Ground-state bootstrap of a soft mode with three components

On the whole of ℝ³, with ħ = 1, H = ½(p_x² + p_y² + p_z²) + V and
  V = 0.5(x² + y² + z²) + 0.1(x² + y² + z²)² + 2(x²y² + x²z² + y²z²) − (x + y + z).
Bound the ground energy E₀ on both sides.

Bounds, including derived ones, are rounded outwards (lower ones down, upper ones up). Widths, growth factors and percentages come from the printed numbers, and keep two significant digits.

Expanded, V = 0.1x⁴ + 2.2x²y² + 2.2x²z² + 0.1y⁴ + 2.2y²z² + 0.1z⁴ + 0.5x² + 0.5y² + 0.5z² − x − y − z. The ground state is invariant under (y, z) → (z, y) and (x, y) → (y, x). The partial derivatives of V are
  V_x = 0.4x³ + 4.4xy² + 4.4xz² + x − 1
  V_y = 4.4x²y + 0.4y³ + 4.4yz² + y − 1
  V_z = 4.4x²z + 4.4y²z + 0.4z³ + z − 1
Stationarity, ⟨[H, O]⟩ = 0, gives
  O = xp_x: ⟨p_x²⟩ = 0.4⟨x⁴⟩ + 4.4⟨x²y²⟩ + 4.4⟨x²z²⟩ + ⟨x²⟩ − ⟨x⟩
  O = p_x: 0.4⟨x³⟩ + 4.4⟨xy²⟩ + 4.4⟨xz²⟩ + ⟨x⟩ − 1 = 0
So E₀ = ⟨ε⟩, with ε = 0.3x⁴ + 6.6x²y² + 6.6x²z² + 0.3y⁴ + 6.6y²z² + 0.3z⁴ + x² + y² + z² − 1.5x − 1.5y − 1.5z.

Every state has ⟨O†O⟩ ≥ 0, and the ground state also has ⟨O†[H, O]⟩ ≥ 0, as O cannot lower its energy. For O = ∂_x + W, with a polynomial W, these are ⟨P⟩ ≥ 0 and ⟨N⟩ ≥ 0, where
  P = xV_x + W² − W_x, N = ½V_xx − 2WV_x + 0.5|∇W|², and likewise in the other variables.

From below:
  O = ∂_x − 0.3 + 1.1x + 0.1x² + 0.6xy + 0.6xz − 0.1yz: P₁ = 0.41x⁴ + 0.12x³y + 0.12x³z + 4.76x²y² + 0.7x²yz + 4.76x²z² − 0.12xy²z − 0.12xyz² + 0.01y²z² + 0.22x³ + 1.32x²y + 1.32x²z − 0.22xyz + 2.15x² − 0.36xy − 0.36xz + 0.06yz − 1.86x − 0.6y − 0.6z − 1.01
  O = ∂_y − 0.3 + 1.1y + 0.6xy − 0.1xz + 0.1y² + 0.6yz: P₂ = 4.76x²y² − 0.12x²yz + 0.01x²z² + 0.12xy³ + 0.7xy²z − 0.12xyz² + 0.41y⁴ + 0.12y³z + 4.76y²z² + 1.32xy² − 0.22xyz + 0.22y³ + 1.32y²z − 0.36xy + 0.06xz + 2.15y² − 0.36yz − 0.6x − 1.86y − 0.6z − 1.01
  O = ∂_z − 0.3 + 1.1z − 0.1xy + 0.6xz + 0.6yz + 0.1z²: P₃ = 0.01x²y² − 0.12x²yz + 4.76x²z² − 0.12xy²z + 0.7xyz² + 0.12xz³ + 4.76y²z² + 0.12yz³ + 0.41z⁴ − 0.22xyz + 1.32xz² + 1.32yz² + 0.22z³ + 0.06xy − 0.36xz − 0.36yz + 2.15z² − 0.6x − 0.6y − 1.86z − 1.01
  ε − 0.5P₁ − 0.5P₂ − 0.5P₃ = 0.095x⁴ − 0.06x³y − 0.06x³z + 1.835x²y² − 0.23x²yz + 1.835x²z² − 0.06xy³ − 0.23xy²z − 0.23xyz² − 0.06xz³ + 0.095y⁴ − 0.06y³z + 1.835y²z² − 0.06yz³ + 0.095z⁴ − 0.11x³ − 0.66x²y − 0.66x²z − 0.66xy² + 0.33xyz − 0.66xz² − 0.11y³ − 0.66y²z − 0.66yz² − 0.11z³ − 0.075x² + 0.33xy + 0.33xz − 0.075y² + 0.33yz − 0.075z² + 0.03x + 0.03y + 0.03z + 1.515
This is 1.25 plus a sum of squares, whose exact Gram matrix has size 10.
Hence E₀ ≥ 1.25.

From above:
  O = ∂_x + 3x: N₄ = −2.4x⁴ − 26.4x²y² − 26.4x²z² − 5.4x² + 2.2y² + 2.2z² + 6x + 5
  O = ∂_y + 3y: N₅ = −26.4x²y² − 2.4y⁴ − 26.4y²z² + 2.2x² − 5.4y² + 2.2z² + 6y + 5
  O = ∂_z + 3z: N₆ = −26.4x²z² − 26.4y²z² − 2.4z⁴ + 2.2x² + 2.2y² − 5.4z² + 6z + 5
  −ε − 0.2N₄ − 0.2N₅ − 0.2N₆ − 0.1V_x − 0.1V_y − 0.1V_z = 0.18x⁴ + 3.96x²y² + 3.96x²z² + 0.18y⁴ + 3.96y²z² + 0.18z⁴ − 0.04x³ − 0.44x²y − 0.44x²z − 0.44xy² − 0.44xz² − 0.04y³ − 0.44y²z − 0.44yz² − 0.04z³ − 0.8x² − 0.8y² − 0.8z² + 0.2x + 0.2y + 0.2z − 2.7
This is −3.86 plus a sum of squares, whose exact Gram matrix has size 10.
Hence E₀ ≤ 3.86.

Give weight 1 to x, y and z and weight 2 to each momentum. Both conditions, for all O up to a total weight, and stationarity, for products of two such O, form a semidefinite program in the moments. Its least and greatest ⟨H⟩ bound E₀, and its duals are checked exactly. The width between the bounds is relative to the zero-point energy, E₀ − min V ≈ 2.67.

constraints | free moments | lower | upper | width | seconds
⟨V⟩ with position moments only | 10 | −0.7834 | none | — | 0.03
weight 2, without ⟨O†[H, O]⟩ ≥ 0 | 9 | 1.37 | none | — | 0.04
weight 2 (13 operators) | 13 | 1.37 | 3.54 | 0.81 | 0.07
weight 3 (32 operators) | 34 | 1.8804 | 1.938 | 0.022 | 0.3
weight 4 (71 operators) | 62 | 1.887742 | 1.88860 | 3.2×10⁻⁴ | 2
weight 5 (140 operators) | 118 | 1.88781669 | 1.8878194 | 1.0×10⁻⁶ | 22

Trial states give E₀ ≤ 1.948 (Hartree product) and E₀ ≤ 1.88781702 (24 oscillator states a variable). The bootstrap's upper bound passes the first at weight 3.

With constraints left out at weight 4, each bound's distance from the opposite end of the best interval, [1.88781669, 1.88781702], grows by the factor in brackets:

restriction | lower | upper
momenta appear in no product | 1.870 (×240) | 3.09 (×1500)
no product of two momenta | 1.88740 (×5.6) | 1.8891 (×1.6)
no O above weight 2 mixes three variables | 1.887720 (×1.3) | 1.8909 (×3.9)
⟨O†[H, O]⟩ ≥ 0 only to weight 3, stationarity kept | 1.8817 (×82) | 1.938 (×64)
⟨O†O⟩ only to weight 3 | 1.8844 (×46) | 1.903 (×19)

The same constraints bound other means. The further columns are uncertified.

mean of | certified at weight 4 | a loose optimum at weight 2, without ⟨O†[H, O]⟩ ≥ 0 | Hartree product state
x | [0.26718, 0.26749] | 0.21 | 0.25
x² | [0.33126, 0.33171] | 0.41 | 0.31
xy | [0.05760, 0.05781] | 0.023 | 0.061
x⁴ | [0.3260, 0.3272] | 0.51 | 0.27
p_x² | [0.99569, 0.99633] | 0.69 | 1.01

The covariance of x and y is in [−0.01396, −0.01357], so they are anticorrelated. O = y − z − 0.08xy + 0.08xz + 0.09y² − 0.09z² − 0.1x²y + 0.1x²z − 0.01xy² + 0.01xz² has zero mean, ⟨O[H, O]⟩ ≤ 1.0077 and ⟨O²⟩ ≥ 0.558, so E₁ − E₀ ≤ 1.806 (diagonalization gives 1.796). A Gaussian with variances 0.25, 0.25 and 0.25, centred at (0.25, 0.25, 0.25), gives E₀ ≤ 1.9489, above the best upper bound by 2.3% of the zero-point energy.